A band-filling lower bound for the infinite-U Hubbard model on the simple cubic lattice at n = 3/5

Spin-½ electrons move on an infinite three-dimensional lattice, and the operators c are projected so that no site is doubly occupied. The bond vectors, in the lattice basis, are (1,0,0), (0,1,0), (0,0,1). Each site has six bonds.

  H = −Σ_bonds t T_ij,

with T_ij = Σ_σ (c†_iσ c_jσ + h.c.) and n_i = n_i↑ + n_i↓. Here t = 1. There are n = 3/5 electrons per site, and e is the ground-state energy per site. How well does Pauli's principle for the projected operators bound e?

Bounds are rounded outwards (lower ones down, upper ones up), and a tiny safety margin can shift even round values. Gaps and percentages come from the printed numbers.

All sites are equivalent, so a ground state averaged over lattice symmetries and spin rotations has ⟨n_iσ⟩ = 3/10. The projected operators obey {c_iσ, c†_jσ} = δ_ij (1 − n_i,−σ), so a level ε of the hopping matrix holds at most 7/10 of an electron of each spin. For any μ,
  e ≥ 0.6μ + 2 avg f(ε), with f = min(0, τ) and τ = (7/10)(ε − μ),
where avg is the mean over the levels.

The band is ε = −2 cos k₁ − 2 cos k₂ − 2 cos k₃. Let w sum the products of t over the walks of j steps from the origin to each site. By j:
    1: 1 on (−1,0,0), (0,−1,0), (0,0,−1), (0,0,1), (0,1,0), (1,0,0). Σw² = 6.
    2: 6 on (0,0,0); 2 on (−1,−1,0), (−1,0,−1), (−1,0,1), (−1,1,0), (0,−1,−1), (0,−1,1), (0,1,−1), (0,1,1), (1,−1,0), (1,0,−1), (1,0,1), (1,1,0); 1 on (−2,0,0), (0,−2,0), (0,0,−2), (0,0,2), (0,2,0), (2,0,0). Σw² = 90.
    3: 15 on 6 sites; 6 on 8 sites; 3 on 24 sites; 1 on 6 sites. Σw² = 1860.
    4: 90 on (0,0,0); 48 on 12 sites; 28 on 6 sites; 12 on 24 sites; 6 on 12 sites; 4 on 24 sites; 1 on 6 sites. Σw² = 44730.
    5: 310 on 6 sites; 180 on 8 sites; 110 on 24 sites; 45 on 6 sites; 30 on 24 sites; 20 on 24 sites; 10 on 24 sites; 5 on 24 sites; 1 on 6 sites. Σw² = 1172556.
    6: 1860 on (0,0,0); 1200 on 12 sites; 795 on 6 sites; 480 on 24 sites; 300 on 12 sites; 210 on 24 sites; 90 on 8 sites; 66 on 6 sites; 60 on 48 sites; 30 on 24 sites; 20 on 12 sites; 15 on 24 sites; 6 on 24 sites; 1 on 6 sites. Σw² = 32496156.
The moment M_j = avg ε^j is (−1)^j w at the start, and M_2j = Σw². So M_2 = 6, M_4 = 90, M_6 = 1860 and M_8 = 44730, and odd ones vanish.

A site's |t| add up to 6, so x = ε/6 lies in [−1, 1], and any polynomial p(x) ≤ f there gives a bound. It suffices that p ≤ 0 and p ≤ τ, which exact root isolation confirms. The mean of x^j is M_j/6^j, shown rounded where it is long.
  μ = −0.4: τ = 0.7ε + 0.28, p = −2.539x² + 1.761x − 0.306, and −0.24 + 2(−0.306 − 2.539 × 1/6) gives e ≥ −1.6984.
  μ = −0.4: τ = 0.7ε + 0.28, p = 1.652x⁴ + 0.297x³ − 3.396x² + 1.663x − 0.217, and −0.24 + 2(−0.217 − 3.396 × 1/6 + 1.652 × 5/72) gives e ≥ −1.5766.
  μ = −0.4: τ = 0.7ε + 0.28, p = −4.014x⁶ − 1.331x⁵ + 6.296x⁴ + 1.523x³ − 4.595x² + 1.488x − 0.136, and −0.24 + 2(−0.136 − 4.595 × 1/6 + 6.296 × 5/72 − 4.014 × 0.039866) gives e ≥ −1.4893.
For the last, with each entry rounded from its exact value:
ε | τ | f | p
−6 | −3.920 | −3.920 | −4.129
−4.5 | −2.870 | −2.870 | −2.886
−3 | −1.820 | −1.820 | −1.847
−1.5 | −0.770 | −0.770 | −0.794
0 | 0.280 | 0 | −0.136
1.5 | 1.330 | 0 | −0.005
3 | 2.380 | 0 | −0.061
4.5 | 3.430 | 0 | −0.0003
6 | 4.480 | 0 | −0.769

Upper bounds come from trial states. Uncorrelated sites, filled at random, have energy 0. A Fermi sea with one fixed spin direction on each site (a net spin of 0.30 per site) gives e ≤ −0.9664. Separate rods holding 2/3 of the bonds, in matrix-product states of bond dimension 50, give e ≤ −0.8144. A gap is the distance from a lower bound to −0.9664, relative to the energy 0.9664 gained over the uncorrelated sites.

Higher degrees use longer walks:
highest degree allowed | μ | lower bound | gap | seconds
2 | −0.4 | −1.6984 | 76% | 0.1
4 | −0.4 | −1.5766 | 63% | 0.1
6 | −0.4 | −1.4893 | 54% | 0.1
8 | −0.39 | −1.4606 | 51% | 0.2
12 | −0.44 | −1.4254 | 47% | 0.2
16 | −0.55 | −1.4078 | 46% | 0.3
24 | −0.51 | −1.3928 | 44% | 0.6

Without the projection, the degree-24 bound on the free band is −1.7434, a gap of 80%. The table's last row closes 45% of that.

Anderson's bound instead spreads one cell of H − μN over equivalent terms of an operator h on the sites 001 010 011 012 021 111, numbered from 1, and takes its lowest level over all particle numbers. Sites are named by position, so 100 is the site at (1,0,0). The best weights, at μ = 1.31, round to
  h = −3(T_13 + T_23 + T_34 + T_35 + T_36)/5 − 0.58(n_1 + n_2 + n_4 + n_5 + n_6)/5 − 0.73 n_3.
With 0, 1, 2, … electrons the lowest levels are about 0.00, −1.80, −2.264, −2.272, −2.272, −2.263, −1.31. The proved minimum gives e ≥ −2.2725 + 1.31 × 0.6 = −1.4865. A separate certificate, not shown, has less rounded coefficients, and its own minimum over all particle numbers gives −1.4862.
Below, n varies, and new upper bounds are from mean-field states.
n | no projection | degree 24 | cluster | upper bound
1/8 | −0.5902 | −0.5836 | −0.7501 | −0.5017
1/4 | −1.0147 | −0.9753 | −1.3181 | −0.7827
1/2 | −1.5856 | −1.3724 | −1.5875 | −1.0014
3/5 | −1.7434 | −1.3928 | −1.4862 | −0.9664
3/4 | −1.9156 | −1.2217 | −1.2177 | −0.7827
7/8 | −1.9984 | −0.8334 | −0.7501 | −0.5017
The cluster beats the degree-24 bound at n = 3/4 and 7/8.

Result: −1.3928 ≤ e ≤ −0.9664, a gap of 44%. The lower bound comes from band filling at degree 24, by a separate certificate that is not shown.